Casimir inequalities for the spin-(½, ½, 1) Heisenberg triangular tube

Each cell n ∈ ℤ has spins aₙ, bₙ and cₙ of lengths ½, ½ and 1 (ħ = 1), and

H = Σₙ [aₙ·aₙ₊₁ + bₙ·bₙ₊₁ + cₙ·cₙ₊₁ − 2 (aₙ·bₙ + bₙ·cₙ + aₙ·cₙ)].

Bound the ground-state energy per cell, e, in exact rationals by adding angular momenta.

Bounds and percentage ranges are rounded outwards (lower ends down, upper ends up). The gap and percentages come from the printed bounds.

Averaged over n, let x = ⟨aₙ·aₙ₊₁ + bₙ·bₙ₊₁⟩/2, y = ⟨cₙ·cₙ₊₁⟩, z = ⟨aₙ·bₙ⟩ and u = ⟨aₙ·cₙ + bₙ·cₙ⟩/2, so that e = 2x + y − 2z − 4u. A block here is two groups of spins, with one coupling inside each and one between them. The pairs in a group of total length A add up to [A(A + 1) − Σs(s + 1)]/2, and groups of lengths A ≥ B have a scalar product in [−B(A + 1), AB]. A block's lowest level, averaged over its images under the lattice's symmetries, is a linear inequality on the means, and a linear program combines these.

Single bonds give x ≥ −3/4, y ≥ −2, z ≤ 1/4 and u ≤ 1/2, so e ≥ −3/2 − 2 − 1/2 − 2 = −6.

Blocks of three spins:
- a₂·(a₁ + a₃) ≥ −½×(1 + 1), so x ≥ −1/2 (the last optimum had −3/4).
- c₂·(c₁ + c₃) ≥ −1×(2 + 1), so y ≥ −3/2 (was −2).
Then e = 2x + y − 2z − 4u ≥ −1 − 3/2 − 1/2 − 2 = −5. An optimal point is x = −1/2, y = −3/2, z = 1/4, u = 1/2. Such blocks of four, five or six gain nothing in x, y, z and u alone.

All two-group blocks of up to six among seven consecutive spins (ordered a₁, b₁, c₁, a₂, …), with 10 unknowns, stay at −5.

From above, take products of blocks in which two groups at full length are coupled to their least total spin. The projection theorem gives the moments, and a bond between blocks has their product. Periods of 1, 2 and 3 cells were searched.
- Single spins, repeated every two cells: point a₁, b₁, c₁ up and a₂, b₂, c₂ down. Then x = −1/4, y = −1, z = 1/4 and u = 1/2, so e ≤ −4.
- Pairs: nothing lower was found.
- Up to four spins: nothing lower was found.

Numerically, locally translation-invariant density matrices on 9 spins certify e ≥ −4.480 (0.6 s for the best cluster tried), and a matrix-product state of bond dimension 32 certifies e ≤ −4.381 (2 s). The gap between the rational bounds −5 and −4 is 1.00, about 23% of |e| ≈ 4.381. By the numerical bounds, the rational lower bound's own error is 52 to 62% of that gap.

The matrix-product state has x = −0.3442, y = −1.2690, z = 0.2431 and u = 0.4844 (uncertified). Its excess over −5 is the sum of each inequality's slack times its multiplier:

inequality | slack | multiplier | product
x ≥ −1/2 | 0.1558 | 2 | 0.3116
y ≥ −3/2 | 0.2310 | 1 | 0.2310
z ≤ 1/4 | 0.0069 | 2 | 0.0138
u ≤ 1/2 | 0.0156 | 4 | 0.0624

These products, from the rounded means, add up to 0.6188.